Certified correlations of the spin-(½, 1) Heisenberg ladder with unequal legs

Each cell n ∈ ℤ has spins aₙ and bₙ of lengths ½ and 1 (ħ = 1), and

H = Σₙ [aₙ·aₙ₊₁ + 2 bₙ·bₙ₊₁ + 0.5 aₙ·bₙ].

Bound the mean of O = bₙ·aₙ₊₁, averaged over n, in every ground state, and then other correlations.

Bounds, including those on probabilities, are rounded outwards (lower ones down, upper ones up). Widths and probabilities come from the printed bounds.

The spectrum of O runs from −1 to 0.5. A matrix-product state of bond dimension χ = 48 has energy at most U = −3.3697 per cell. A ground state of H is a trial state for H + tΣₙO, so if that operator's energy is at least L(t), then t⟨O⟩ ≥ L(t) − U.

For t = 0.5, that operator is the sum of the translates of

K = 0.5 a₂·a₃ + 0.5 a₃·a₄ + b₁·b₂ + b₂·b₃ + 0.3 a₂·b₂ + 0.2 a₃·b₃ + 0.15 b₁·a₂ + 0.3 b₂·a₃ + 0.05 b₃·a₄.

The lowest sectors of K begin at −3.514 for total spin ½, −3.515 for 3/2 and −2.783 for 5/2. So ⟨O⟩ ≥ (−3.515 + 3.3697)/0.5 ≥ −0.291.

Averaged over translations, any state's density matrix on the consecutive sites a₁, b₁, a₂, b₂, a₃, b₃, a₄, b₄, a₅ (written a₁…a₅) has equal marginals on its first and last seven spins. Minimizing the energy over all such matrices, at round values of t picked with hindsight from the optimization below, gives:

t | L(t) | ⟨O⟩
−10 | −8.283 | ≤ 0.492
−5 | −5.814 | ≤ 0.489
−2 | −4.372 | ≤ 0.502
0.2 | −3.4968 | ≥ −0.636
0.5 | −3.468 | ≥ −0.197
1 | −3.569 | ≥ −0.200

With t optimized for each side, and shown rounded, the interval closes as follows. Each row rests on separate certificates, which are not printed. At infinite t, H drops out, which leaves a bound on O alone, such as an end of its spectrum. Widths are fractions of the operator's spectral range.

best cluster tried of each length, by L(0) | L(0) | best t (lower, upper) | ⟨O⟩ | width | time
a₁…b₂ | −4.795 | 3.41, −∞ | −0.875 to 0.5 | 92% | 0.05 s
b₁…b₃ | −3.816 | 1.253, −∞ | −0.442 to 0.5 | 63% | 0.09 s
b₁…a₄ | −3.595 | 0.70, −18 | −0.234 to 0.5 | 49% | 0.1 s
a₁…a₄ | −3.589 | 0.725, −18 | −0.224 to 0.5 | 48% | 0.2 s
a₁…b₄ | −3.589 | 0.725, −18 | −0.224 to 0.5 | 48% | 0.5 s
a₁…a₅ | −3.544 | 0.705, −4.9 | −0.162 to 0.489 | 43% | 3 s

Without any U, a₁…a₅ allows −1 to 0.5; with U = −2.49999 (χ = 1), −0.852 to 0.5; with U = −3.147 (χ = 2), −0.422 to 0.5; with U = −3.286 (χ = 4), −0.271 to 0.499; with U = −3.341 (χ = 8), −0.201 to 0.494.

The same method bounds other means. The last two columns, from the density matrix that gives L(0) and from the trial state, are uncertified.

operator | spectral range | proved on a₁…a₅ | width | at L(0) | trial state
aₙ·aₙ₊₁ | 1 | −0.468 to −0.269 | 20% | −0.452 | −0.417
bₙ·bₙ₊₁ | 3 | −1.501 to −1.327 | 5.8% | −1.472 | −1.372
aₙ·bₙ | 1.5 | −0.713 to 0.155 | 58% | −0.296 | −0.419
bₙ·aₙ₊₁ | 1.5 | −0.162 to 0.489 | 43% | 0.272 | 0.347
bₙ·aₙ₊₂ | 1.5 | −0.600 to 0.157 | 50% | −0.285 | −0.316
aₙ·aₙ₊₂ | 1 | −0.092 to 0.25 | 34% | 0.215 | 0.197
bₙ·bₙ₊₂ | 3 | 0.646 to 1 | 12% | 0.997 | 0.782
aₙ·bₙ₊₂ | 1.5 | −0.600 to 0.156 | 50% | −0.288 | −0.316
bₙ·aₙ₊₃ | 1.5 | −0.170 to 0.492 | 44% | 0.269 | 0.271

These averages over n have consequences. The spins aₙ and aₙ₊₁ are entangled for at least some n, as −0.269 < −0.25, the limit for separable states, and form a singlet with mean probability 51.9 to 71.8%. The spins bₙ and bₙ₊₁ are entangled for at least some n, as −1.327 < −1. The spins aₙ and bₙ add up to ½ with mean probability 23.0 to 80.9%. The signs of ⟨aₙ·bₙ⟩, ⟨bₙ·aₙ₊₁⟩, ⟨bₙ·aₙ₊₂⟩, ⟨aₙ·aₙ₊₂⟩, ⟨aₙ·bₙ₊₂⟩ and ⟨bₙ·aₙ₊₃⟩ stay open.